Intermediate Hamiltonians for the Haken exciton potential in two dimensions

In the continuum in two dimensions, H = −½∇² + V(r) in atomic units, with V(r) = −(1 + 0.5(e^(−0.5r) + e^(−r)))/r. Bound the lowest level E with m = 0 and with |m| = 1, by splitting off a solvable Coulomb Hamiltonian H₀ and projecting the rest on N functions. Errors, in brackets, are relative to the binding energy.

Bounds are rounded outwards (lower ones down, upper ones up), and the Sturmians' κ and Z in the safe direction. Errors come from the printed numbers.

Write H = H₀ + W with W > 0. By Cauchy–Schwarz, W ≥ Σ|i⟩(B⁻¹)ᵢⱼ⟨j| for any N functions, where Bᵢⱼ = ⟨i|1/W|j⟩. Bazley takes H₀'s lowest eigenstates, so the levels are bounded below by those of an N×N matrix, but capped at the first level of H₀ that is left out. Ritz's upper bound uses ⟨i|W|j⟩ in place of B⁻¹. Integrals and eigenvalues are enclosed in interval arithmetic, and errors are measured from the middle of a validated node count's interval. The tables give that matrix's lowest eigenvalue, the cap, and the resulting bounds.

For m = 0, −7.32043928 < E < −7.32043926, and the next level is between −0.48021 and −0.48020. The base potential −2/r leaves W = (1 − 0.5e^(−0.5r) − 0.5e^(−r))/r. H₀'s levels begin −8, −8/9 and −0.32, and its first two reduced radial functions are √r e^(−4r) and (1 − 8r/3)√r e^(−4r/3). In the first, ⟨1/W⟩ ≈ 1.478138, whose inverse 0.676527 replaces ⟨W⟩ = 104/153 ≈ 0.679739. For N = 2, with normalized functions, B ≈ [[1.478138, −0.05064719], [−0.05064719, 2.507374]] and B⁻¹ ≈ [[0.676995, 0.0136748], [0.0136748, 0.399100]].
N | matrix's lowest | cap | lower | Ritz | lower, next level
1 | −7.32347 | −8/9 | −7.3235 (0.042%) | −7.32026 (0.0024%) | −0.889 (85%)
2 | −7.32303 | −0.32 | −7.3231 (0.036%) | −7.32031 (0.0018%) | −0.4898 (2.0%)
3 | −7.32295 | −8/49 | −7.3230 (0.035%) | −7.32032 (0.0016%) | −0.4869 (1.4%)
4 | −7.32292 | −8/81 | −7.3230 (0.035%) | −7.32032 (0.0016%) | −0.4862 (1.2%)
6 | −7.322904 | −8/169 | −7.3230 (0.035%) | −7.32032 (0.0016%) | −0.4857 (1.1%)

Bound Coulomb states are not complete, but the Sturmians Sₙ, which are √r e^(−κr) times Laguerre polynomials orthonormal in the weight 1/r, are. With a base −Z/r, they make H₀ + ½κ² diagonal, with entries κ(n + 0.5) − Z for n = 0, 1, …. Projecting W on Sₙ/r then proves E ≥ −½κ² if that diagonal plus B⁻¹ is positive, and no omitted entry is negative. Any Z ≥ 2 keeps W positive, and Z is taken about as large as the omitted entries allow. The Ritz column uses its own κ, at which −½κ² is its result. For N = 1, κ = 3.826402 and Z = 5.7 give the entries −3.786799 and 0.039603, and B⁻¹ ≈ 3.786799051 lifts the first to 5.1×10⁻⁸. For N = 2, κ = 3.82634055 and Z = 9.5 give the entries −7.586829725, −3.760489175 and 0.065851375. Then B ≈ [[0.131793730423, 0.00136424620169], [0.00136424620169, 0.129369760856]], and the sum [[0.0016129673, −0.080022596], [−0.080022596, 3.9701363]] has determinant 8.4×10⁻⁸.
N | κ | Z | lower | Sturmian Ritz | time
1 | 3.826402 | 5.7 | −7.32068 (0.0033%) | −7.307 (0.18%) | 60 ms
2 | 3.82634055 | 9.5 | −7.3204411 (0.000025%) | −7.32032 (0.0016%) | 0.7 s
From below, one Sturmian beats the best result with six bound states.

For |m| = 1, −0.449168681 < E < −0.449168680, and the next level is between −0.11105 and −0.11104. With the base −2/r, H₀'s levels begin −8/9, −0.32 and −8/49, and its first two reduced radial functions are r^(3/2) e^(−4r/3) and (1 − 8r/15)r^(3/2) e^(−4r/5). In the first, ⟨1/W⟩ ≈ 2.32396, whose inverse 0.430300 replaces ⟨W⟩ = 4131144/9129329 ≈ 0.452513. For N = 2, with normalized functions, B ≈ [[2.32396, −0.431206], [−0.431206, 4.83750]] and B⁻¹ ≈ [[0.437537, 0.0390012], [0.0390012, 0.210195]].
N | matrix's lowest | cap | lower | Ritz | lower, next level
1 | −0.45859 | −0.32 | −0.4586 (2.1%) | −0.436 (2.9%) | −0.320 (188%)
2 | −0.45575 | −8/49 | −0.4558 (1.5%) | −0.4454 (0.84%) | −0.164 (48%)
3 | −0.45501 | −8/81 | −0.4551 (1.3%) | −0.4465 (0.59%) | −0.1127 (1.5%)
4 | −0.4547001 | −8/121 | −0.4548 (1.3%) | −0.4468 (0.53%) | −0.1127 (1.5%)
6 | −0.45445 | −8/225 | −0.4545 (1.2%) | −0.4470 (0.48%) | −0.1126 (1.4%)

With Sturmians, the entries are κ(n + 1.5) − Z. For N = 1, κ = 0.9542 and Z = 2.38 give the entries −0.9487 and 0.0055, and B⁻¹ ≈ 0.948734 lifts the first to 0.000034. For N = 2, κ = 0.94836 and Z = 3.3 give the entries −1.87746, −0.9291 and 0.01926. Then B ≈ [[0.528467971, 0.0485693117], [0.0485693117, 0.510103846]], and the sum [[0.031507212, −0.18176147], [−0.18176147, 1.0485915]] has determinant 9.6×10⁻⁷.
N | κ | Z | lower | Sturmian Ritz | time
1 | 0.9542 | 2.38 | −0.4553 (1.4%) | −0.422 (6.0%) | 90 ms
2 | 0.94836 | 3.3 | −0.44970 (0.12%) | −0.4448 (0.97%) | 0.2 s
3 | 0.947888 | 4.2 | −0.449246 (0.017%) | −0.44842 (0.17%) | 0.4 s
4 | 0.9478162 | 5.2 | −0.4491778 (0.0020%) | −0.44902 (0.033%) | 0.5 s
6 | 0.94780689 | 7.1 | −0.44916896 (0.000062%) | −0.4491629 (0.0013%) | 1 s
From below, two Sturmians beat the best result with six bound states.